Extending a lower bound as orbitals are added: one C–N π bond of the methaniminium ion

The methaniminium ion (CH₄N⁺, SMILES C=[NH2+]). Bond lengths in Å: C–N 1.26. We keep 2 electrons in 4 localized RHF/6-31G orbitals, and freeze the other 14. Filled in the mean field: 1 = π(C–N). Empty: 2 = π*(C–N), 3 = outer p(N), 4 = outer p(C). Outer orbitals lie beyond the valence shells.

Let a_p and b_p remove an up and a down electron from orbital p, and E_pq = a_p†a_q + b_p†b_q. Then H = Σ h_pq E_pq + ½ Σ (pq|rs) (E_pq E_rs − δ_qr E_ps) is defined by these rounded integrals, with h_pq = h_qp and (pq|rs) = (qp|rs) = (rs|pq). Any others are set to zero. That can drop small repulsion integrals, apart from their mean field, which we add to h. With that and the rounding, this H is only a model of the active space. Energies are in millihartree.
h11 = −1330, h22 = −919, h33 = −216, h44 = −156, h12 = 85, h13 = 99, h14 = 34, h23 = 6, h24 = −46, h34 = −63
(11|11) = 544, (11|22) = 482, (11|33) = 483, (11|44) = 339, (22|22) = 543, (22|33) = 395, (22|44) = 430, (33|33) = 483, (33|44) = 271, (44|44) = 414
(12|12) = 137, (13|13) = 83, (14|14) = 25, (23|23) = 58, (24|24) = 78, (34|34) = 8
(11|12) = −85, (11|13) = −99, (11|14) = −34, (11|23) = 82, (11|24) = −59, (11|34) = 16, (22|12) = 31, (22|13) = −86, (22|14) = −57, (22|23) = 29, (22|24) = −109, (22|34) = 27, (33|12) = −116, (33|13) = −80, (33|14) = −18, (33|23) = 84, (33|24) = −26, (33|34) = 5, (44|12) = 84, (44|13) = −29, (44|14) = −35, (44|23) = −16, (44|24) = −76, (44|34) = 23
(12|13) = 45, (12|14) = −17, (12|23) = −70, (12|24) = −42, (12|34) = 14, (13|14) = 10, (13|23) = −57, (13|24) = 19, (14|23) = 5, (14|24) = 42, (14|34) = −7, (23|24) = 9, (23|34) = −2, (24|34) = −18

We have numbered the empty orbitals roughly in order of falling occupation, from a preliminary diagonalization of the whole active space. We begin with orbitals 1 to 3, dropping every term of H that has another, and then bring back orbital 4. H, E₀, the operators and the sums over orbitals always refer to the orbitals kept so far.

E₀ is the lowest energy of this finite-basis H for 2 electrons with total spin 0. ⟨H⟩ is linear in the moments γ_pq = ⟨E_pq⟩ and Γ(pq|rs) = ⟨E_pq E_rs⟩ − δ_qr γ_ps, the spin-free one- and two-electron reduced density matrices (RDMs). As H is real, we can take the state to be real, with γ_pq = γ_qp and Γ(pq|rs) = Γ(rs|pq) = Γ(qp|sr). Minimizing ⟨H⟩ over all values of the moments that meet a chosen set of necessary conditions is a semidefinite program, and gives a lower bound (the variational 2-RDM method, or bootstrap).

Our operators are the excitations E_pq, the triplet excitations M_pq = √6 b_p†a_q, the singlet pairs S_pq = b_q a_p + b_p a_q, the triplet pairs T_pq = √6 a_q a_p, the hole pairs S† and T†, and c_p = √2 a_p and c†. The square roots only clear fractions. Averaging a state over all directions of its spin leaves γ and Γ unchanged, so we always do so, for trial states too. Then γ and Γ determine the averages of our operators' products. Normal ordering gives
⟨M_pq†M_rs⟩ = 3δ_pr γ_qs − Γ(qp|rs) − 2Γ(qs|rp)
⟨T_pq†T_rs⟩ = Γ(pr|qs) − Γ(ps|qr)
For holes, add 2δ_pq w_rs + 2δ_rs w_pq − δ_ps w_rq − δ_rq w_ps to each Γ(pq|rs), where w = δ − γ.

The N-representability conditions that we impose are:
- Sum rules, two for the number of electrons and one for the total spin: Σ γ_pp = 2, Σ_r Γ(pq|rr) = γ_pq and Σ_r Γ(pr|rq) = γ_pq.
- Box bounds: 0 ≤ γ_pp ≤ 2, 0 ≤ Γ(pp|qq) ≤ 4, and any other γ is within ±1 and Γ within ±2.
- ⟨A†A⟩ ≥ 0 for each single operator A above.
- The square O†O has ⟨O†O⟩ ≥ 0 for every real combination O of the operators in a chosen basis, so that their moment matrix ⟨A†B⟩ is positive semidefinite. It has a block for each type of operator, and the constant 1 counts as type E. Complete blocks give the P (S, T), Q (S†, T†) and G (E, M) conditions. With only two electrons, P alone would already be exact.

This H is small enough to diagonalize, so we do that first. To make a trial state, we take the main kets of the exact lowest state, and optimize and round their amplitudes. This trial state, which we don't normalize, gives an upper bound. In its kets, pq creates the singlet pair a_p†b_q† + a_q†b_p†, and pp creates a_p†b_p†.
ψ = 100|11⟩ − 17|22⟩ + 4|12⟩ − 3|33⟩ − 2|13⟩ − 2|23⟩
Its energy is U ≈ −2143.798, and its correlation energy, counted from its first ket, is 28. The orbitals hold 1.94, 0.06 and 0.00 electrons. By the gap we mean U minus the lower bound, and by a gain or loss a rise or fall of the lower bound. We also solve with complete blocks beforehand, and use that bound and E₀ to judge our progress and decide when to stop.

We start with an empty basis. The bound is then −5052.

At each step we look for single operators or small groups that would rule out the current minimizer, and shortlist them, mainly by cheap estimates that use ψ. We try each candidate by solving again, and keep the one that raises the bound most per operator. Those that we show or work through are picked afterwards: the winner, and a sample that favours large gains and violations. Choices are made before rounding, and ties or very near ties are broken arbitrarily. Gains, losses and computed bounds follow from the rounded gaps, so a very small gain or loss shows as zero. Moments, matrix entries, weights and other diagnostics are each rounded from unrounded values, so they can disagree in the last digits, or show as zero when small. Numbers are computed in floating point unless they are called proved. Proved bounds are rounded outwards, and the windows between them come from the printed numbers, as do percentages. By the minimizer we mean the optimal moments, taken near their analytic centre if they aren't unique.

In tables, O combines the new operators, and perhaps some already in the basis, so that its square has a negative average at the minimizer.

Steps 1 and 2, showing only what we keep:
step | gap | add | O | ⟨O†O⟩ | in ψ | gain
1 | 2908 | S12, S13, S22, S23 | S12 − S23 + 0.6 S13 + 0.6 S22 | −24 | <0.1 | 1716
2 | 1192 | S33 | S12 − S33 | −8.0 | 0.02 | 600

The dual solution is a certificate: it writes ⟨H⟩ as the bound plus nonnegative terms, such as weighted squares. A term's slack is its value in ψ, so the slacks add up to the gap and show where the bound, or ψ, falls short. In a tight certificate, an operator's square can therefore have a large weight only if the operator nearly annihilates ψ. A certificate's split into squares isn't unique, so squares that we quote in different places can come from different splits.

Step 3. The gap is 592. We try 21 candidates, and show 6.
Terms with most slack, taking at most one from each block: 137(2 + Γ(12|12)) has 229; 90(2 + Γ(12|13)) has 177.
The off-diagonal moments that lower the minimizer's energy most, relative to ψ, are Γ(12|12) = −2 (−0.33 in ψ; coefficient 137 in ⟨H⟩, counting every term with this moment), Γ(12|13) = −2 (−0.04 in ψ; coefficient 90 in ⟨H⟩) and Γ(13|13) = −2 (−0.06 in ψ; coefficient 83 in ⟨H⟩).
add | O | ⟨O†O⟩ | in ψ | gain
E12, E21 | E12 + 0.6 E21 | −1.7 | 0.37 | 226
E13, E31 | E13 + 0.6 E31 | −1.7 | 0.63 | 159
M12, M13, M21 | M12 + M13 − M21 | −18 | 3.8 | 427
M13, M21, M31 | M13 − 0.5 M21 − 0.5 M31 | −9.0 | 2.6 | 339
S11 | S11 + S22 + S23 | −12 | 2.5 | 592
S11†, S22†, S23† | S11† + 0.6 S23† + 0.5 S22† | −7.1 | 1.0 | 424
We keep S11, which takes a singlet pair from π(C–N). To see why S22 and S11 go together, note that S22|22⟩ = S11|11⟩. These kets have amplitudes −17 and 100 in ψ, so they cancel in S22 + 0.17 S11. Its square averages to 0 in ψ, against 0.11 for S22 alone. The new certificate has S11 in the square of S22 + 0.66 S23 + 0.61 S33 + 0.2 S11, with weight 168, and its cross terms with S11 supply all of the coefficient 137 of Γ(12|12) in ⟨H⟩.

With 6 operators added, the gap is 0.105. We stop here, and accept this gap against the 0.105 that complete blocks would leave. We try removing each operator in turn, but drop none.

The sum-of-squares certificate for the conditions that we chose, rounded to rational numbers and verified in exact arithmetic, proves E₀ ≥ −2143.903.

With the trial state, we have proved −2143.903 ≤ E₀ ≤ −2143.798, a window of 0.105, or 0.38% of ψ's correlation energy. Our earlier diagonalization gave E₀ ≈ −2143.9029, so the lower bound is off by 0.0001 and the upper by 0.1049.

Now bring back orbital 4, outer p(C). That can lower E₀, so the last lower bound need not hold.

As before, we first diagonalize H, solve with complete blocks, and make a trial state:
ψ = 200|11⟩ − 34|22⟩ + 7|12⟩ − 6|33⟩ − 5|23⟩ − 3|13⟩ − |34⟩ − |44⟩
Its energy is U ≈ −2144.143, and its correlation energy, counted from its first ket, is 28. The orbitals hold 1.94, 0.06, 0.00 and 0.00 electrons.

With the basis that we have, the bound is −5307.

No operator in the basis acts on the new orbital yet. So for as long as box bounds account for over 30% of the gap, we try whole classes of operators that do, and keep the class that gains most per operator if it closes at least a fifth of the gap. The gap is 3163.
Terms with most slack: 202(2 + Γ(12|44)) has 404; 244(1 − γ24) has 244; 220(1 + γ12) has 233.
Off the diagonal, the energy is lowered most by Γ(22|24) = 2 (0.00 in ψ; coefficient −218 in ⟨H⟩), Γ(12|44) = −2 (0.00 in ψ; coefficient 168 in ⟨H⟩), Γ(11|23) = −1.99 (0.00 in ψ; coefficient 164 in ⟨H⟩) and Γ(14|22) = 2 (0.00 in ψ; coefficient −114 in ⟨H⟩).
add | gain
E14, E24, E34 | 79
E14, E24, E34, E41, E42, E43, E44 | 1159
E41, E42, E43 | 149
M14, M24, M34 | 691
M14, M24, M34, M41, M42, M43, M44 | 1628
M41, M42, M43 | 82
S14, S24, S34, S44 | 2351
S14†, S24†, S34†, S44† | 199
T14, T24, T34 | 218
T14†, T24†, T34† | 24
We keep S14, S24, S34 and S44.

The gap is 812.
Terms with most slack: 202(2 − Γ(12|33)) has 404; 70(2 + Γ(11|23)) has 140.
Off the diagonal, the energy is lowered most by Γ(12|33) = 2 (0.00 in ψ; coefficient −232 in ⟨H⟩), Γ(12|44) = −2.00 (0.00 in ψ; coefficient 168 in ⟨H⟩), Γ(11|23) = −2 (0.00 in ψ; coefficient 164 in ⟨H⟩) and Γ(12|23) = 2.00 (0.00 in ψ; coefficient −140 in ⟨H⟩).
add | gain
E14, E24, E34 | 568
E14, E24, E34, E41, E42, E43, E44 | 568
E41, E42, E43 | 435
M14, M24, M34 | 567
M14, M24, M34, M41, M42, M43, M44 | 568
M41, M42, M43 | 173
S14†, S24†, S34†, S44† | 0
T14, T24, T34 | 568
T14†, T24†, T34† | 171
We keep T14, T24 and T34.

We try the classes once more, but the one that gains most per operator would close less than a fifth of the gap, so we leave it out.

Step 1. The gap is 244.1. We try 22 candidates, and show 9.
Slack in each block or other part of the certificate, leaving out any that rounds to zero: box bounds 244.
(a) The minimizer has Γ(12|43) = 2 (0.00 in ψ; coefficient 28 in ⟨H⟩), Γ(13|42) = −2.00 (0.00 in ψ; coefficient 38 in ⟨H⟩), Γ(11|44) = 0, Γ(14|41) = 0, Γ(22|33) = 0.00 and Γ(23|32) = 0.00. For O = T14 − T23,
⟨O†O⟩ = [Γ(11|44) − Γ(14|41)] + [Γ(22|33) − Γ(23|32)] − 2[Γ(12|43) − Γ(13|42)] = 0.00 + 0.00 − 8.00 = −8.00, against 0 in ψ.
Adding T23 would constrain Γ(23|34), Γ(23|42) and Γ(12|43), whose box-bound terms have slack 72 + 48 + 20 = 140. It gains 140.0.
(b) The minimizer has Γ(14|32) = 2 (0.00 in ψ; coefficient 10 in ⟨H⟩), Γ(12|34) = −2.00 (0.00 in ψ; coefficient 28 in ⟨H⟩), Γ(11|33) = 0.00, Γ(13|31) = 0.00, Γ(22|44) = 0.00 and Γ(24|42) = 0.00. For O = T13 + T24,
⟨O†O⟩ = [Γ(11|33) − Γ(13|31)] + [Γ(22|44) − Γ(24|42)] + 2[Γ(12|34) − Γ(14|32)] = 0.00 + 0.00 − 8.00 = −8.00, against 0 in ψ.
Adding T13 would constrain Γ(14|32), whose box-bound term has slack 36. It gains 96.0.
Gains from other candidates: E14, E23 and E43 → 107.9; M23 and M43 → 71.7; M24 and M33 → 72.0; M32 and M34 → 71.6; T12 → 140.0; T12† and T14† → 71.0; T12†, T14† and T24† → 82.7.
We keep T23, which takes a triplet pair from π*(C–N) and outer p(N).

Step 2. The gap is 104.1. We try 22 candidates, and show 9.
Slack by part: box bounds 104.
Terms with most slack: 28(2 + Γ(13|24)) has 56; 18(2 − Γ(14|32)) has 36.
(a) The minimizer has Γ(13|24) = −2 (0.00 in ψ; coefficient 38 in ⟨H⟩), γ22 = 0.06, γ44 = 0.00, Γ(11|44) = 0, Γ(14|23) = 2.00, Γ(14|41) = 0, Γ(22|33) = 0.00 and Γ(23|32) = 0.00. For O = M14 − M32,
⟨O†O⟩ = [3γ44 − 2Γ(11|44) − Γ(14|41)] + [3γ22 − 2Γ(22|33) − Γ(23|32)] + 2[2Γ(13|24) + Γ(14|23)] = 0.00 + 0.18 − 4.00 = −3.82, against 0.17 in ψ.
Adding M14 and M32 would constrain Γ(13|24), whose box-bound term has slack 56. They gain 55.6.
(b) The minimizer has Γ(14|22) = −2 (0.00 in ψ; coefficient −114 in ⟨H⟩), Γ(12|24) = 2.00 (0.00 in ψ; coefficient −84 in ⟨H⟩), Γ(11|22) = 0.00, Γ(12|21) = 0.00, Γ(22|44) = 0.00 and Γ(24|42) = 0.00. For O = T12 − T24,
⟨O†O⟩ = [Γ(11|22) − Γ(12|21)] + [Γ(22|44) − Γ(24|42)] − 2[Γ(12|24) − Γ(14|22)] = 0.00 + 0.00 − 8.00 = −8.00, against 0 in ψ.
Adding T12 would constrain Γ(13|24) and Γ(14|22), whose box-bound terms have slack 56 + 12 = 68. It gains 68.0.
(c) The minimizer has Γ(14|32) = 2 (0.00 in ψ; coefficient 10 in ⟨H⟩), Γ(12|34) = −2.00 (0.00 in ψ; coefficient 28 in ⟨H⟩), Γ(11|33) = 0.00 and Γ(13|31) = 0.00. For O = T13 + T24,
⟨O†O⟩ = [Γ(11|33) − Γ(13|31)] + [Γ(22|44) − Γ(24|42)] + 2[Γ(12|34) − Γ(14|32)] = 0.00 + 0.00 − 8.00 = −8.00, against 0 in ψ.
Adding T13 would constrain Γ(14|32), whose box-bound term has slack 36. It gains 48.0.
Gains from other candidates: E13 and E42 → 55.6; E13 and E43 → 12.0; E14, E22 and E23 → 48.0; E14 and E23 → 36.0; E24 and E31 → 54.9; M14 and M23 → 36.0.
We keep T12, which takes a triplet pair from π(C–N) and π*(C–N).

Step 3. The gap is 36.1. We try 10 candidates, and show 9.
(a) The minimizer has Γ(14|32) = 2 (0.00 in ψ; coefficient 10 in ⟨H⟩), Γ(12|34) = −2.00 (0.00 in ψ; coefficient 28 in ⟨H⟩), Γ(11|33) = 0.00, Γ(13|31) = 0.00, Γ(22|44) = 0.00 and Γ(24|42) = 0.00. For O = T13 + T24,
⟨O†O⟩ = [Γ(11|33) − Γ(13|31)] + [Γ(22|44) − Γ(24|42)] + 2[Γ(12|34) − Γ(14|32)] = 0.00 + 0.00 − 8.00 = −8.00, against 0 in ψ.
Adding T13 would constrain Γ(14|32), whose box-bound term has slack 36.0. It gains 36.0.
(b) The minimizer has γ11 = 1.94, γ22 = 0.06, Γ(11|44) = 0, Γ(14|41) = 0, Γ(22|33) = 0.00 and Γ(23|32) = 0.00. For O = M32 − 0.3 M41,
⟨O†O⟩ = [3γ22 − 2Γ(22|33) − Γ(23|32)] + 0.09[3γ11 − 2Γ(11|44) − Γ(14|41)] + 0.6[2Γ(12|34) + Γ(14|32)] = 0.18 + 0.52 − 1.20 = −0.50, against 0.70 in ψ.
Adding M32 and M41 would constrain Γ(14|32), whose box-bound term has slack 36.0. They gain 14.2.
(c) The minimizer has Γ(14|32) = 2 (0.00 in ψ; coefficient 10 in ⟨H⟩) and Γ(12|34) = −2.00 (0.00 in ψ; coefficient 28 in ⟨H⟩). For A = T13† and B = T24†,
⟨A†A⟩ = 6 − 3γ11 − 3γ33 + Γ(11|33) − Γ(13|31) = 0.18
⟨A†B⟩ = Γ(12|34) − Γ(14|32) = −4.00, ⟨B†B⟩ = 6 − 3γ22 − 3γ44 + Γ(22|44) − Γ(24|42) = 5.82
So O = A + 0.5B has ⟨O†O⟩ = −2.4, against 1.6 in ψ.
Adding T13† and T24† would constrain Γ(14|32), whose box-bound term has slack 36.0. They gain 25.8.
Gains from other candidates: E12 and E43 → 35.7; E14 and E23 → 36.0; E21 and E34 → 35.4; E32 and E41 → 29.4; M14 and M23 → 35.9; M21 and M34 → 33.7.
We keep T13, which takes a triplet pair from π(C–N) and outer p(N). The new certificate has T13 in the square of T13 + 0.003 T24 + …, with weight 1342, and its cross terms with T13 supply 9.0 of the coefficient 28 of Γ(12|34) in ⟨H⟩.

With 10 operators added, the gap is 0.113. We stop here, and accept this gap against the 0.113 that complete blocks would leave. We try removing each operator in turn, but drop none.

The sum-of-squares certificate for the conditions that we chose, rounded to rational numbers and verified in exact arithmetic, proves E₀ ≥ −2144.257. These are some of its main squares:
weight | operator | slack
1026 | S34 − 0.04 S23 + 0.03 S14 − 0.03 S33 + … | 0.006
788 | S24 + 0.13 S14 − 0.1 S22 − 0.08 S44 + … | 0.085
730 | S23 + 0.06 S33 − 0.06 S13 − 0.04 S12 + … | <0.0001
579 | S13 + 0.11 S12 − 0.06 S22 − 0.03 S14 + … | 0.0005
556 | S44 + 0.03 S12 + … | 0.016
Since S34 takes an electron from the nearly empty outer p(C), it nearly annihilates ψ, and its square averages to only 0.0001 there.
Since S24 takes an electron from the nearly empty outer p(C), it nearly annihilates ψ, and its square averages to about 0 there.

With the trial state, we have proved −2144.257 ≤ E₀ ≤ −2144.143, a window of 0.114, or 0.41% of ψ's correlation energy. Our earlier diagonalization gave E₀ ≈ −2144.2567, so the lower bound is off by 0.0003 and the upper by 0.1137.

Here is a summary, with the gaps that complete blocks would leave, alone and with the T1 and T2 conditions (⟨O†O + OO†⟩ ≥ 0 for every cubic O):
orbitals | operators kept | gap | with P, Q and G | with T1 and T2 too
3 | 6 | 0.105 | 0.105 | 0.105
4 | 16 | 0.113 | 0.113 | 0.113